Partition function of an Ising ferromagnet on an antiprism over a 6-gon

Spins σ = ±1 on sites a to l have H = −ΣJσσ′ over 24 bonds.
J = 1: ab, ac, ak, al, bc, bd, bl, cd, ce, de, df, ef, eg, fg, fh, gh, gi, hi, hj, ij, ik, jk, jl, kl
Bound ln Z at kT = 2.

Bounds are rounded outwards (lower ones down, upper ones up), and the gaps between them come from the printed numbers.

As a trial state, keep only the tree al, bl, ce, de, ef, fg, gh, hi, ij, jk, kl. Correlations multiply along it, with t = tanh(1/2) = 0.4621, so the other bonds' J⟨σσ⟩ are: ab via l, t²; ac via lkjihgfe, t⁹; ak via l, t²; bc via lkjihgfe, t⁹; bd via lkjihgfe, t⁹; cd via e, t²; df via e, t²; eg via f, t²; fh via g, t²; gi via h, t²; hj via i, t²; ik via j, t²; jl via k, t². Gibbs–Bogoliubov adds (10t² + 3t⁹)/T to 12 ln 2 + 11 ln cosh(1/2), so ln Z ≥ 10.708. Retuning the tree's correlations gives 12.793, with hi moving most, to 0.99.

If a random tree contains each bond with probability ρ, then H is the mean of tree models with couplings J/ρ, and convexity bounds ln Z from above. With the three trees
ab, ac, bd, bl, de, ef, eg, fh, hi, jk, kl
ak, al, bc, bd, bl, ce, df, gh, gi, hj, jk
ab, ac, al, cd, de, fg, gh, hi, ij, ik, jl
equally likely, ln Z ≤ 12 ln 2 + 6 ln cosh(3/4) + 5 ln cosh(3/2) ≤ 14.145. Over all 248,832 spanning trees, ρ is the effective resistance: 31/72 on ab, al, bc, cd, de, ef, fg, gh, hi, ij, jk, kl; 35/72 on ac, ak, bd, bl, ce, df, eg, fh, gi, hj, ik, jl. That gives 13.878.

Any n sites can hold Σρ ≤ n − 1, and within that limit the best ρ evens out |J|/ρ. The densest part is the whole graph, with Σ|J| = 24 for eleven tree bonds. So ln Z ≤ 12 ln 2 + 11 ln cosh(12/11) ≤ 13.870, whatever the signs.

Splitting Z by the relative signs of some spins merges them into one, which feels the sum of their fields. Each line bounds one branch's ln Z with its own best ρ, after any constant ΣJσσ′/T among the merged spins.
a = b: field 2c + d + k + 2l; 1/2 + 11 ln 2 + 10 ln cosh(23/20) ≤ 13.64861
a = −b: field −d + k; −1/2 + 11 ln 2 + 10 ln cosh(19/20) ≤ 11.08702
a = b = e: field 3c + 2d + f + g + k + 2l; 1/2 + 10 ln 2 + 2 ln cosh(3/2) + 7 ln cosh(17/14) ≤ 13.382
a = b = −e: field c − f − g + k + 2l; 1/2 + 10 ln 2 + 7 ln cosh(8/7) + 2 ln cosh(3/4) ≤ 11.774
a = −b = e: field c + f + g + k; −1/2 + 10 ln 2 + 7 ln cosh(1) + 2 ln cosh(3/4) ≤ 9.985
a = −b = −e: field −c − 2d − f − g + k; −1/2 + 10 ln 2 + 7 ln cosh(15/14) + 2 ln cosh(1) ≤ 10.724
a = b = e = i: field 3c + 2d + f + 2g + h + j + 2k + 2l; 1/2 + 9 ln 2 + 2 ln cosh(3/2) + 6 ln cosh(17/12) ≤ 13.1333
a = b = e = −i: field 3c + 2d + f − h − j + 2l; 1/2 + 9 ln 2 + 2 ln cosh(3/2) + 4 ln cosh(9/8) + 2 ln cosh(1) ≤ 11.4451
a = b = −e = i: field c − f + h + j + 2k + 2l; 1/2 + 9 ln 2 + 3 ln cosh(4/3) + 3 ln cosh(1) + 2 ln cosh(3/4) ≤ 10.6783
a = b = −e = −i: field c − f − 2g − h − j + 2l; 1/2 + 9 ln 2 + 5 ln cosh(6/5) + ln cosh(1) + 2 ln cosh(3/4) ≤ 10.6571
a = −b = e = i: field c + f + 2g + h + j + 2k; −1/2 + 9 ln 2 + 5 ln cosh(6/5) + ln cosh(1) + 2 ln cosh(3/4) ≤ 9.6571
a = −b = e = −i: field c + f − h − j; −1/2 + 9 ln 2 + 4 ln cosh(7/8) + 4 ln cosh(3/4) ≤ 8.1397
a = −b = −e = i: field −c − 2d − f + h + j + 2k; −1/2 + 9 ln 2 + 5 ln cosh(11/10) + 3 ln cosh(1) ≤ 9.5994
a = −b = −e = −i: field −c − 2d − f − 2g − h − j; −1/2 + 9 ln 2 + 4 ln cosh(5/4) + 2 ln cosh(1) + 2 ln cosh(3/4) ≤ 9.6654
The table sums Z over these branches and those of further splits, giving each its own retuned tree for the lower bound. The spins are picked greedily for the upper bound, in an untimed search. Gaps are relative to ln Z − 12 ln 2, which by enumeration is 4.749.
spins merged | ln Z ≥ | ln Z ≤ | gap | time
ab | 12.946 | 13.723 | 16% | 0.1 s
abe | 12.973 | 13.648 | 14% | 0.2 s
abei | 13.014 | 13.507 | 10% | 0.3 s
abeih | 13.030 | 13.304 | 5.8% | 0.5 s
abeihj | 13.040 | 13.195 | 3.3% | 0.8 s
abeihjd | 13.049 | 13.139 | 1.9% | 1 s
abeihjdf | 13.058 | 13.103 | 0.95% | 2 s

Of twelve rings of 3 bonds, none is frustrated; of twelve rings of 4 bonds, none is frustrated. Enumeration gives the levels −24 (×2), −16 (×24), −12 (×132), −8 (×276), … and ln Z = 13.067. Bethe's choice ρ = 1 gives 11.201, which the bounds already show to be too low. At other temperatures, without branching, ln Z is bounded as follows.
T | tree ≥ | exact | reweighted ≤
8 | 8.42 | 8.53 | 8.73
4 | 8.92 | 9.29 | 9.88
1 | 24.69 | 24.70 | 24.84
1/2 | 48.69 | 48.69 | 48.70